Five particles on a line with contact forces, of masses 1, 1, 1, 1 and ∞

In the 1D continuum (ħ = 1), five particles with masses 1, 1, 1, 1 and ∞ have
H = p₁²/2 + p₂²/2 + p₃²/2 + p₄²/2 − δ(x₁₂) − δ(x₁₃) − 6δ(x₁₄) − δ(x₁₅) − δ(x₂₃) − 6δ(x₂₄) − δ(x₂₅) − 6δ(x₃₄) − δ(x₃₅).
E is the bottom of the spectrum, with particle 5 fixed, with no exchange symmetry imposed. Here xᵢⱼ = xᵢ − xⱼ.

Final and intermediate bounds are rounded outwards (lower ones down, upper ones up). Percentage gaps come from the printed bounds.

1. Pairs. If the momentum k is conjugate to a separation x, the lowest level of ak² − gδ(x) is −g²/(4a). A sum of such terms is at least the sum of their minima, and repulsions can be dropped. If each particle splits its kinetic energy equally among its attractive pairs, they get a = 1/4, 1/4, 7/24, 1/8, 1/4, 7/24, 1/8, 7/24, 1/8, and E ≥ −(3/(1/4) + 3·36/(7/24) + 3/(1/8))/4 = −711/7 ≥ −101.58.

2. Local energy. The kinks of ψ = exp(−(1/2)(|x₁₂| + |x₁₃| + 6|x₁₄| + 2|x₁₅| + |x₂₃| + 6|x₂₄| + 2|x₂₅| + 6|x₃₄| + 2|x₃₅|)) cancel every δ. With the particles in a given order, ψ decays along each gap at a rate that sums the coefficients across it. Let Q = Σ (change of rate at a particle)²/(its mass). With rates in units of 1/2, Hψ/ψ = −(1/8)Q. Up to symmetry the orders are
12345: rates 10, 18, 24, 6; Q = 10² + 8² + 6² + 18² = 524
12354: rates 10, 18, 24, 18; Q = 10² + 8² + 6² + 18² = 524
12435: rates 10, 18, 12, 6; Q = 10² + 8² + 6² + 6² = 236
12453: rates 10, 18, 12, 10; Q = 10² + 8² + 6² + 10² = 300
12534: rates 10, 18, 16, 18; Q = 10² + 8² + 2² + 18² = 492
12543: rates 10, 18, 16, 10; Q = 10² + 8² + 6² + 10² = 300
14235: rates 10, 16, 12, 6; Q = 10² + 6² + 4² + 6² = 188
14253: rates 10, 16, 12, 10; Q = 10² + 6² + 4² + 10² = 252
15234: rates 10, 12, 16, 18; Q = 10² + 4² + 2² + 18² = 444
41235: rates 18, 16, 12, 6; Q = 18² + 2² + 4² + 6² = 380
By Barta's inequality a worst order, 12345, gives E ≥ −(1/8)·524 = −65.5.

3. The same ψ as a trial state. An order's weight is its relative multiplicity (1 unless marked) over the product of its rates:
Σ weights = 1/25920 + 1/77760 + 1/12960 + 1/21600 + 1/51840 + 1/28800 + 1/11520 + 1/19200 + 1/34560 + 1/20736 ≤ 0.00044496,
Σ weights·Q = 524/25920 + 524/77760 + 236/12960 + 300/21600 + 492/51840 + 300/28800 + 188/11520 + 252/19200 + 444/34560 + 380/20736 ≥ 0.13957,
so E ≤ −(1/8)·0.13957/0.00044496 ≤ −39.20.

Result: −65.5 ≤ E ≤ −39.20. Relative to the trial state's total binding, 39.20, the gaps are 159% (equal shares) and 67.1% (local energy). Orders equivalent to 12345 hold 8.7% of ψ², and those equivalent to 14235, with the largest weight, hold 19.5%.

The same argument bounds each pair of fragments. Their largest Q add up to one of these values, each shown for one split:
2345 and 1: 9² + 7² + 12² = 274
1235 and 4: 4² + 2² + 4² = 36
1234 and 5: 8² + 6² + 4² + 18² = 440
345 and 12: 8² + 6² + 1² + 1² = 102
235 and 14: 3² + 3² + 6² + 6² = 90
234 and 15: 7² + 5² + 12² + 2² = 222
123 and 45: 2² + 2² = 8
So the break-up threshold is at least −(1/8)·440 = −55, which is too low for −39.20 to prove binding.

Second case. Five particles with masses 1, 1, 1, 1 and ∞ have
H = p₁²/2 + p₂²/2 + p₃²/2 + p₄²/2 + δ(x₁₂) + δ(x₁₃) − 4δ(x₁₄) + δ(x₂₃) − 4δ(x₂₄) − 4δ(x₃₄) − 6δ(x₄₅).

1. Pairs. If each particle splits its kinetic energy equally among its attractive pairs, they get a = 5/8, 5/8, 5/8, 1/8, and E ≥ −(3·16/(5/8) + 36/(1/8))/4 = −91.2.

2. Local energy. The kinks of ψ = exp(−(1/2)(−|x₁₂| − |x₁₃| + 4|x₁₄| − |x₂₃| + 4|x₂₄| + 4|x₃₄| + 12|x₄₅|)) cancel every δ. With rates in units of 1/2, Hψ/ψ = −(1/8)Q. Up to symmetry the orders are
12345: rates 2, 6, 12, 12; Q = 2² + 4² + 6² = 56
12354: rates 2, 6, 12, 24; Q = 2² + 4² + 6² + 24² = 632
12435: rates 2, 6, 14, 12; Q = 2² + 4² + 8² + 2² = 88
12453: rates 2, 6, 14, 2; Q = 2² + 4² + 8² + 2² = 88
12534: rates 2, 6, 18, 24; Q = 2² + 4² + 6² + 24² = 632
12543: rates 2, 6, 18, 2; Q = 2² + 4² + 16² + 2² = 280
14235: rates 2, 18, 14, 12; Q = 2² + 16² + 4² + 2² = 280
14253: rates 2, 18, 14, 2; Q = 2² + 16² + 4² + 2² = 280
15234: rates 2, 14, 18, 24; Q = 2² + 4² + 6² + 24² = 632
41235: rates 24, 18, 14, 12; Q = 24² + 6² + 4² + 2² = 632
By Barta's inequality a worst order, 12354, gives E ≥ −(1/8)·632 = −79.

3. The same ψ as a trial state.
Σ weights = 1/1728 + 1/3456 + 1/2016 + 1/336 + 1/5184 + 1/432 + 1/6048 + 1/1008 + 1/12096 + 1/72576 = 7/864 ≤ 0.0081019,
Σ weights·Q = 56/1728 + 632/3456 + 88/2016 + 88/336 + 632/5184 + 280/432 + 280/6048 + 280/1008 + 632/12096 + 632/72576 = 181/108 ≥ 1.6759,
so E ≤ −(1/8)·1.6759/0.0081019 ≤ −25.85.

Result: −79 ≤ E ≤ −25.85. Relative to the trial state's total binding, 25.85, the gaps are 253% (equal shares) and 206% (local energy). Orders equivalent to 12354 hold 3.6% of ψ², and those equivalent to 12453, with the largest weight, hold 36.7%.

The same argument bounds each pair of fragments. Their largest Q (0 for one without attraction) add up to one of these values, each shown for one split:
2345 and 1: 3² + 5² + 20² = 434
1235 and 4: 0
1234 and 5: 2² + 4² + 6² + 12² = 200
345 and 12: 4² + 16² = 272
235 and 14: 4² + 4² = 32
234 and 15: 3² + 5² + 8² = 98
123 and 45: 12² = 144
So the break-up threshold is at least −(1/8)·434 = −54.25, which is too low for −25.85 to prove binding.

Third case. Five particles with masses 1, 1, 1, 1 and ∞ have
H = p₁²/2 + p₂²/2 + p₃²/2 + p₄²/2 + δ(x₁₄) − 2δ(x₁₅) + δ(x₂₄) − 2δ(x₂₅) + δ(x₃₄) − 2δ(x₃₅) − 6δ(x₄₅).

1. Pairs. If each particle splits its kinetic energy equally among its attractive pairs, they get a = 1/2, 1/2, 1/2, 1/2, and E ≥ −(3·4/(1/2) + 36/(1/2))/4 = −24.

2. Local energy. The kinks of ψ = exp(−(1/2)(−|x₁₄| + 4|x₁₅| − |x₂₄| + 4|x₂₅| − |x₃₄| + 4|x₃₅| + 12|x₄₅|)) cancel every δ. With rates in units of 1/2, Hψ/ψ = −(1/8)Q. Up to symmetry the orders are
12345: rates 3, 6, 9, 24; Q = 3² + 3² + 3² + 15² = 252
12354: rates 3, 6, 9, 9; Q = 3² + 3² + 3² + 9² = 108
12435: rates 3, 6, 19, 24; Q = 3² + 3² + 13² + 5² = 212
12453: rates 3, 6, 19, 3; Q = 3² + 3² + 13² + 3² = 196
12534: rates 3, 6, 14, 9; Q = 3² + 3² + 5² + 9² = 124
12543: rates 3, 6, 14, 3; Q = 3² + 3² + 11² + 3² = 148
14235: rates 3, 14, 19, 24; Q = 3² + 11² + 5² + 5² = 180
14253: rates 3, 14, 19, 3; Q = 3² + 11² + 5² + 3² = 164
15234: rates 3, 19, 14, 9; Q = 3² + 5² + 5² + 9² = 140
41235: rates 9, 14, 19, 24; Q = 9² + 5² + 5² + 5² = 156
By Barta's inequality the worst order, 12345, gives E ≥ −(1/8)·252 = −31.5.

3. The same ψ as a trial state.
Σ weights = 1/3888 + 1/1458 + 1/8208 + 1/1026 + 1/2268 + 1/756 + 1/19152 + 1/2394 + 1/7182 + 1/57456 ≤ 0.0044298,
Σ weights·Q = 252/3888 + 108/1458 + 212/8208 + 196/1026 + 124/2268 + 148/756 + 180/19152 + 164/2394 + 140/7182 + 156/57456 = 1087/1539 ≥ 0.70630,
so E ≤ −(1/8)·0.70630/0.0044298 ≤ −19.93.

Result: −24 ≤ E ≤ −19.93. Relative to the trial state's total binding, 19.93, the gaps are 20.4% (equal shares) and 58.1% (local energy). Orders equivalent to 12345 hold 5.8% of ψ², and those equivalent to 12543, with the largest weight, hold 29.9%.

The same argument bounds each pair of fragments. Their largest Q (0 for one without attraction) add up to one of these values, each shown for one split:
2345 and 1: 3² + 3² + 14² = 214
1235 and 4: 4² + 4² + 4² = 48
1234 and 5: 0
345 and 12: 3² + 13² = 178
235 and 14: 4² + 4² = 32
234 and 15: 4² = 16
123 and 45: 12² = 144
So the break-up threshold is at least −(1/8)·214 = −26.75, which is too low for −19.93 to prove binding.